Sturmian bounds for H₅⁴⁺ as a piece of the body-centred cubic lattice

Nuclei 1–5, each of charge 1, are fixed at (0,0,1), (0,0,3), (1,1,0), (1,1,2) and (2,2,3), in units of 4/√3. An electron in ℝ³, at distances r₁, …, r₅ from them, has H = −½Δ − 1/r₁ − … − 1/r₅ in atomic units. We enclose its ground energy E.

Bounds are rounded outwards (lower ones down, upper ones up), and the ratios Mv/v up for E's lower bound and down for its upper one. Gaps and percentages of −E come from the printed bounds.

The point group is Cs, and no two sites are equivalent. The table gives the distances Rᵢⱼ, the potential of the other charges Zⱼ, and ⟨H⟩ (rounded up) in each nucleus's own 1s orbital. Distances, overlaps and matrices are shown rounded, but used unrounded.
site | to 1 | to 2 | to 3 | to 4 | to 5 | Σ Zⱼ/Rᵢⱼ | 1s energy
1 | 0 | 4.62 | 4 | 4 | 8 | 0.842 | −1.34
2 | 4.62 | 0 | 7.66 | 4 | 6.53 | 0.750 | −1.24
3 | 4 | 7.66 | 0 | 4.62 | 7.66 | 0.728 | −1.22
4 | 4 | 4 | 4.62 | 0 | 4 | 0.967 | −1.46
5 | 8 | 6.53 | 7.66 | 4 | 0 | 0.659 | −1.15
Site 4 gives E ≤ −1.46, and merging all 5 units of charge gives E ≥ −12.5.

In the inner product of −½Δ + k²/2, k/rᵢ = Σₙ Pᵢₙ/n, where Pᵢₙ projects on the n² Sturmians of shell n about site i (hydrogen orbitals, all with exponent k). So H ≥ −k²/2 exactly when K = Σ ZᵢPᵢₙ/n is at most k (Birman–Schwinger). Past shell N, replacing 1/n by 1/(N+1) raises K and gives a lower bound on E, while replacing it by 0 gives an upper bound. As Σₙ Pᵢₙ = 1, either leaves a finite matrix.

For N = 1, K ≤ 2.5 + ½Σ ZᵢPᵢ₁, and that sum's nonzero eigenvalues are those of Mᵢⱼ = S(Rᵢⱼ)Zⱼ, with the overlap S(R) = (1+kR)e^(−kR). For a positive v, the top one lies between the least and greatest (Mv)ᵢ/vᵢ (Collatz–Wielandt). At k = 3.05, S(4) = 6.6×10⁻⁵ and the rest are under 0.0005. With v = 1 the greatest ratio is 1.001. So K ≤ 2.5 + 1.001/2 ≤ 3.05, and E ≥ −4.65125.
For the upper bound, K ≥ Σ ZᵢPᵢ₁. At k = 1.12, S(4) = 0.062, S(4.62) = 0.035, S(6.53) = 0.0055, S(7.66) = 0.0018 and S(8) = 0.0013. Here are M and a v:
M | 1 | 2 | 3 | 4 | 5 | v | Mv/v
1 | 1 | 0.035 | 0.062 | 0.062 | 0.001 | 3 | 1.127
2 | 0.035 | 1 | 0.002 | 0.062 | 0.006 | 2 | 1.150
3 | 0.062 | 0.002 | 1 | 0.035 | 0.002 | 2 | 1.148
4 | 0.062 | 0.062 | 0.035 | 1 | 0.062 | 3 | 1.147
5 | 0.001 | 0.006 | 0.002 | 0.062 | 1 | 1 | 1.204
So K reaches 1.127 ≥ 1.12, and E ≤ −0.6272.

More shells, with k tuned, give these bounds in interval arithmetic. Only functions invariant under Cs are needed, as the ground state is positive.
N | functions | tail 5/(N+1) | lower | upper | gap/(−E) | time
1 | 5 | 5/2 | −4.51 | −0.64 | 261% | 20 ms
2 | 20 | 5/3 | −2.73 | −0.79 | 131% | 20 ms
3 | 50 | 5/4 | −2.02 | −1.01 | 68% | 30 ms
4 | 100 | 1 | −1.70 | −1.20 | 34% | 30 ms
6 | 280 | 5/7 | −1.54 | −1.43 | 7.4% | 70 ms
8 | 600 | 5/9 | −1.511 | −1.467 | 3.0% | 0.3 s
12 | 1820 | 5/13 | −1.498 | −1.484 | 0.94% | 3.2 s
From N = 8 to 12 the gap falls like N^−2.8. The upper bound passes site 4's −1.46 by N = 8. An uncertified Ritz calculation in 251 Gaussians gives −1.493.

A cut only misprices the weight beyond it. Here, uncertified, are the N = 12 trial state's weights ⟨Pᵢₙ⟩ in percent, the Gaussians' ⟨1/rᵢ⟩ = −∂E/∂Zᵢ, and the same derivative of the N = 2 lower bound.
site | n=1 | 2 | 3 | 4 | 5 | 6 | 7 | n>7 | ⟨1/rᵢ⟩ | at N=2
1 | 8.3 | 9.0 | 15.9 | 24.9 | 21.7 | 8.9 | 3.9 | 7.4 | 0.353 | 1.19
2 | 2.6 | 4.7 | 13.6 | 27.7 | 27.9 | 11.1 | 3.6 | 8.8 | 0.278 | 0.989
3 | 1.1 | 2.5 | 8.2 | 20.3 | 28.2 | 19.9 | 7.8 | 12.0 | 0.236 | 0.946
4 | 58.1 | 23.5 | 8.5 | 4.9 | 2.6 | 0.8 | 0.6 | 1.0 | 0.842 | 1.39
5 | 0.5 | 1.6 | 7.0 | 19.9 | 29.4 | 20.6 | 7.9 | 13.1 | 0.223 | 0.914
So ⟨−½Δ⟩ ≈ −1.493 + 0.353 + 0.278 + 0.236 + 0.842 + 0.223 ≈ 0.44. Cutting only some sites from 8 shells to 2 drops the lower bound from −1.511 to −1.714 for {5} (14% of −E), −1.709 for {3} (13%), −1.681 for {2} (11%), −1.672 for {1} (11%) and −1.588 for {4} (5.2%).

Changing the charge of {3}, at N = 8:
charge | E
0.25 | [−1.344, −1.308]
0.5 | [−1.398, −1.359]
0.75 | [−1.453, −1.412]
1 | [−1.511, −1.467]
1.25 | [−1.628, −1.529]
1.5 | [−2.03, −1.66]
E is concave in it, with slope −⟨1/r₃⟩. So the chords from 1 to 0.25 and 1.25 prove 0.16 ≤ ⟨1/r₃⟩ ≤ 0.644.